Moment hierarchy for the spin-1/2 anisotropic XY model in a field on the pendant-spin triakis triangular lattice, J = (1, 1, 1, 1), η = 0.5, h = 0.8

Spins 1/2 with Pauli matrices X, Y, Z sit on the infinite triakis triangular lattice with one extra site hanging from every site. Its 2D cell has six sites (A, B1, B2, C, D1, D2), and A(1,0) is A shifted by (1,0) cells. Each cell's twelve bonds form four symmetry classes:
class 1, J₁ = 1: A–A(1,0), A–A(0,1), A–A(1,−1) (making a connected net)
class 2, J₂ = 1: A–B1, A–B1(−1,0), A–B1(0,−1), A–B2, A–B2(1,0), A–B2(0,1) (making a connected net)
class 3, J₃ = 1: A–C (to the pendant sites, making dimers)
class 4, J₄ = 1: B1–D1, B2–D2 (to the pendant sites, making dimers)
H = Σ J (XᵢXⱼ + η YᵢYⱼ) − h Σ Zᵢ counts each bond once, with η = 0.5 and h = 0.8. Bound the ground-state energy per site, e.

Bounds and proved ranges are rounded outwards (lower ends down, upper ends up), and the levels in the term-by-term sum down. Gaps and percentages come from the printed numbers.

Let x₁, x₂, x₃, x₄ be the means of ⟨XX⟩ over each class, y₁, y₂, y₃, y₄ those of ⟨YY⟩ over each class and m(A), m(B), m(C), m(D) those of ⟨Z⟩ over each letter's sites. Then e = 0.5 x₁ + x₂ + (1/6)x₃ + (1/3)x₄ + 0.25 y₁ + 0.5 y₂ + (1/12)y₃ + (1/6)y₄ − (2/15)m(A) − (4/15)m(B) − (2/15)m(C) − (4/15)m(D). Let each bond take the field (4/65)|J| from an A site, 0.2 |J| from a B site, 0.8 |J| from a C site and 0.8 |J| from a D site. One bond splits into blocks with ZZ = −1 and 1, with levels −1.5, 1.5, ±√(0.5² + (8/65)²) in class 1; ±√(1.5² + (9/65)²), ±√(0.5² + (17/65)²) in class 2; ±√(1.5² + (48/65)²), ±√(0.5² + (56/65)²) in class 3; ±√2.61, ±√1.25 in class 4. Term by term, e ≥ −(1/2) × 1.5 − 1.5064 − (1/6) × 1.672 − (1/3) × 1.6156 = −3.0736.

Any state bounds e from above. These repeat a unit along the given cell vectors, perhaps with commuting or disjoint gates on top, so that interval arithmetic can evaluate them on the infinite lattice.
optimized unit | repeated by | e ≤
18 unentangled spins | (1,1) (1,−2) | −1.2169
six spins with 12 commuting gates exp(−iθSᶻSᶻ), one a bond, in local axes | (1,0) (0,1) | −1.2458
one 16-site and one 2-site cluster | (1,1) (1,−2) | −1.2421
one 16-site and one 2-site cluster joined by two 4-site gates | (1,0) (1,−3) | −1.2485

The matrix ⟨P†Q⟩ over any list of operators is positive semidefinite in every state. A ground state averaged over symmetries keeps its energy, so entries can be equated under translations and 12 point operations, and many vanish or coincide by spin symmetries and time reversal. Optimizing over the remaining entries, or moments, is a semidefinite program, whose dual certificate is verified in interval arithmetic. Lists are centred on A, B1, C and D1, with 1 included, and reach is the sum of an operator's sites' distances from the centre, in bonds. For example, with A, A(1,0), B1, C as sites 0 to 3, the matrix's real part includes
P \ Q | X₀ | X₁ | X₂ | iZ₀Y₂ | iZ₀Y₃
X₀ | 1 | x₁ | x₂ | y₂ | y₃
X₁ | x₁ | 1 | x₂ | 0 | 0
X₂ | x₂ | x₂ | 1 | −⟨Z₀Z₂⟩ | 0
iZ₀Y₂ | y₂ | 0 | −⟨Z₀Z₂⟩ | 1 | ⟨Y₂Y₃⟩
iZ₀Y₃ | y₃ | 0 | 0 | ⟨Y₂Y₃⟩ | 1

rung | operators added (how many at each centre) | moments | e ≥ | relative gap to −1.2485 | seconds
1 | X, Y, Z to reach 1 (42+15+6+6); H's own bond strings to reach 1 (26+8+2+2) | 82 | −1.4288 | 14% | <0.1
2 | X, Y, Z to reach 2 (168+87+42+15); H's own bond strings to reach 2 (62+14+2+2) | 498 | −1.4287 | 14% | 0.5
3 | other Pauli strings on bonds to reach 2 (217+49+7+7) | 1289 | −1.3407 | 7.4% | 2
4 | H's own bond strings to reach 3 (170+74+26+8); other Pauli strings on bonds to reach 3 (595+259+91+28) | 3800 | −1.3245 | 6.1% | 25

Starting from rung 3's −1.3407, each group of operators is either dropped or extended by one shell, and the extensions' gains were used to choose rung 4:
operators | e ≥ if dropped | next reach (how many) | moments | e ≥ if extended
X, Y, Z | −1.3765 | 3 (402+267+168+87) | 2278 | −1.3389
H's own bond strings | −1.3586 | 3 (170+74+26+8) | 1966 | −1.3352
other Pauli strings on bonds | −1.4287 | 3 (595+259+91+28) | 3053 | −1.3248
Dropping other Pauli strings on bonds costs most, 0.088 or 95% of that rung's gap. Of the extensions that were run, that of other Pauli strings on bonds gains most, 0.0159 or 17% of that rung's gap.

Rung 4 raises the −3.0736 found by hand to −1.3245, with a separate certificate that isn't printed. So −1.3245 ≤ e ≤ −1.2485, which is 0.0316 to 0.1076 below the unentangled state's −1.2169. Minimizing and maximizing a mean under rung 3 and e ≤ −1.2485 bounds it too.
symmetry-averaged mean | rung 4, uncertified | best trial state | proved range
x₁ | 0.086 | 0.706 | −0.334 to 0.913
x₂ | −0.506 | −0.807 | −0.934 to −0.181
x₃ | −0.651 | −0.677 | not run
x₄ | −0.679 | −0.725 | not run
y₁ | −0.069 | −0.016 | not run
y₂ | −0.214 | −0.111 | not run
y₃ | −0.283 | −0.308 | not run
y₄ | −0.242 | −0.126 | not run
m(A) | 0.124 | 0.267 | not run
m(B) | 0.234 | 0.198 | not run
m(C) | 0.673 | 0.587 | not run
m(D) | 0.634 | 0.630 | −0.065 to 0.975
XX on A–D1 (2 steps) | 0.401 | not run | 0.023 to 0.859
XX on A–B1(1,−1) (2 steps) | −0.268 | not run | −0.933 to 0.943
XX on A–D1(1,−1) (3 steps) | 0.218 | not run | −0.899 to 0.880
XX on A–D1(1,0) (3 steps) | 0.228 | not run | not run
XX on A–D1(2,−1) (4 steps) | 0.254 | not run | not run

At other values of h, rung 3 and a state with commuting gates, its repeating unit and angles chosen afresh for each row, give these bounds, beside some of the rung's uncertified means:
h | e ≥ | e ≤ | relative gap | m(A) | m(B) | m(C) | m(D) | XX on A–D1
0.2 | −1.1761 | −1.0917 | 7.7% | 0.03 | 0.05 | 0.31 | 0.15 | 0.53
0.4 | −1.2111 | −1.1231 | 7.8% | 0.08 | 0.10 | 0.46 | 0.32 | 0.49
0.6 | −1.2667 | −1.1745 | 7.9% | 0.11 | 0.15 | 0.57 | 0.48 | 0.44
1 | −1.4301 | −1.3383 | 6.9% | 0.16 | 0.29 | 0.74 | 0.70 | 0.35
1.2 | −1.5330 | −1.4498 | 5.7% | 0.17 | 0.41 | 0.79 | 0.79 | 0.30
1.6 | −1.7891 | −1.7434 | 2.6% | 0.19 | 0.68 | 0.85 | 0.92 | 0.16